Free energy of the spin-½ Heisenberg ferromagnet on the medial trellis lattice at T = 6

The infinite medial trellis lattice has sites A to E in each cell (x,y). The bonds are A–B, A–B(1,0), A–D(1,−1), A–E(0,−1), B–C, B–C(−1,0), C–D, C–E, D–E, D–E(−1,0) and their translates, where a bare letter means cell 0. Each site has Pauli matrices σ = (X, Y, Z), and H is the sum of −σᵢ·σⱼ over bonds. Bound f = −T ln tr e^(−H/T) per site.

Bounds are rounded outwards (lower ones down, upper ones up). Gaps and their scale Δ come from the printed numbers, and Δ is rounded up.

Cover the lattice with copies of a tile of N sites. The product of their Gibbs states gives Nf ≤ −T ln tr e^(−H_tile/T) + ⟨cut bonds⟩ (Gibbs–Bogoliubov). For a lower bound, put bonds related by H's symmetries in one class, and divide each coupling in the tile by the share of its class that the tiles keep. H is then the mean of that tiling's symmetric images, and as f is concave in H, Nf is at least the scaled tile's free energy.

The tile 1 = A, 2 = B, 3 = C, 4 = D, 5 = E has these levels.
total spin 1/2: the characteristic polynomial has the factor E³ − 5E² − 13E + 25, and the levels are −2.806, 1.388, 3, 6.419, 7
total spin 3/2: the characteristic polynomial has the factor E³ + E² − 13E − 5, and the levels are −3.962, −0.378, 1, 3.340
total spin 5/2: −5
With them unrounded, the trace is 6e^(5/6) + 4e^(0.66) + 2e^(0.47) + 4e^(0.06) + 4e^(−1/6) + … ≈ 38.79, and the cut bonds average zero, so f ≤ −4.3897. Scaling 1–2, 2–3, 3–4, 3–5, 4–5 by 2 makes the trace 6e^(5/3) + 4e^(1.32) + 2e^(0.94) + 4e^(0.13) + 4e^(−1/3) + … ≈ 62.99, so f ≥ −4.9716.

These are the bounds from the most compact tiles found, with times that leave out that search.
N | bonds kept | f ≥ | f ≤ | time
5 | 5 of 10 | −4.9716 | −4.3897 | 0.01 s
10 | 14 of 20 | −4.7769 | −4.4803 | 0.2 s

Now order the sites by y, then x, then letter. Give each a shield, a few earlier sites, and let h be its bonds to earlier sites. By strong subadditivity, f is at least the mean over sites of ⟨h⟩ − T[S(site and shield) − S(shield)]. Each term alone is at least −T ln λmax(R), where R is e^(−h/T) traced over the site.
A has the earlier neighbours D(1,−1), E(0,−1), and R has eigenvalues 2.000, 2.203 (×3). Its shield then grows by A(−1,0), C(−1,0), D(2,−1), E(1,−1).
B has the earlier neighbours A, C(−1,0), A(−1,0), and R has eigenvalues 2.075 (×4), 2.387 (×4). Its shield then grows by E(−1,0), D(2,−1), E(1,−1).
C has the earlier neighbour B, and R = 2.075. Its shield then grows by E(−1,0), A, D(2,−1), E(1,−1), D(3,−1).
D has the earlier neighbours C, E(−1,0), and R has eigenvalues 2.000, 2.203 (×3). Its shield then grows by D(−1,0), E(−2,0), A, D(2,−1).
E has the earlier neighbours D, C, and R has eigenvalues 2.000, 2.203 (×3). Its shield then grows by A, E(−1,0), D(2,−1), E(1,−1).
So −(6/5) ln(2.203 × 2.387 × 2.075 × 2.203 × 2.203) gives f ≥ −4.77. The Markov entropy decomposition instead minimizes that mean over density matrices that agree wherever their images under H's symmetries overlap, with shields grown to k sites. Its gap to the best tiling's f ≤ −4.4803 is given relative to Δ = 0.462, the most that the best lower bound lets f lie below −T ln 2.
k | unknown averages | f ≥ | gap/Δ | time
1 | 11 | −4.7224 | 52% | 0.3 s
2 | 12 | −4.6947 | 46% | 0.3 s
3 | 31 | −4.6506 | 37% | 0.4 s
4 | 116 | −4.6235 | 31% | 0.6 s
5 | 454 | −4.6215 | 31% | 3 s
6 | 1680 | −4.6206 | 30% | 29 s

These are some uncertified averages in the density matrices that attain those bounds, with a dash where none of them holds the sites.
average | k = 1 | k = 2 | k = 6
⟨XX⟩ on A, B | 0.187 | 0.187 | 0.138
⟨XX⟩ on A, D(1,−1) | 0.169 | 0.155 | 0.152
⟨XX⟩ on D, E | 0.171 | 0.156 | 0.148
⟨ZZ⟩ on A, C(−1,0) | 0.333 | 0.333 | 0.025
⟨ZZ⟩ on A, A(−1,0) | 0.333 | 0.333 | 0.029
⟨ZZ⟩ on C(−1,0), A(−1,0) | 0.333 | 0.333 | 0.044
⟨ZZ⟩ on C, E(−1,0) | 0.333 | 0.072 | 0.034
⟨ZZ⟩ on B, E(−1,0) | – | 0.184 | 0.031

With translations as the only lattice symmetry, k = 4 gives −4.6262. For comparison, the high-temperature series −T ln 2 − 3T⁻¹ + (4/5)T⁻² + (71/10)T⁻³ is no bound. It is set beside the bounds on f here.
T | k = 4 ≥ | tiles ≤ | series
24 | −16.760 | −16.721 | −16.759
12 | −8.561 | −8.487 | −8.558
6 | −4.624 | −4.480 | −4.604
3 | −2.912 | −2.638 | −2.728
3/2 | −2.320 | −1.879 | −0.580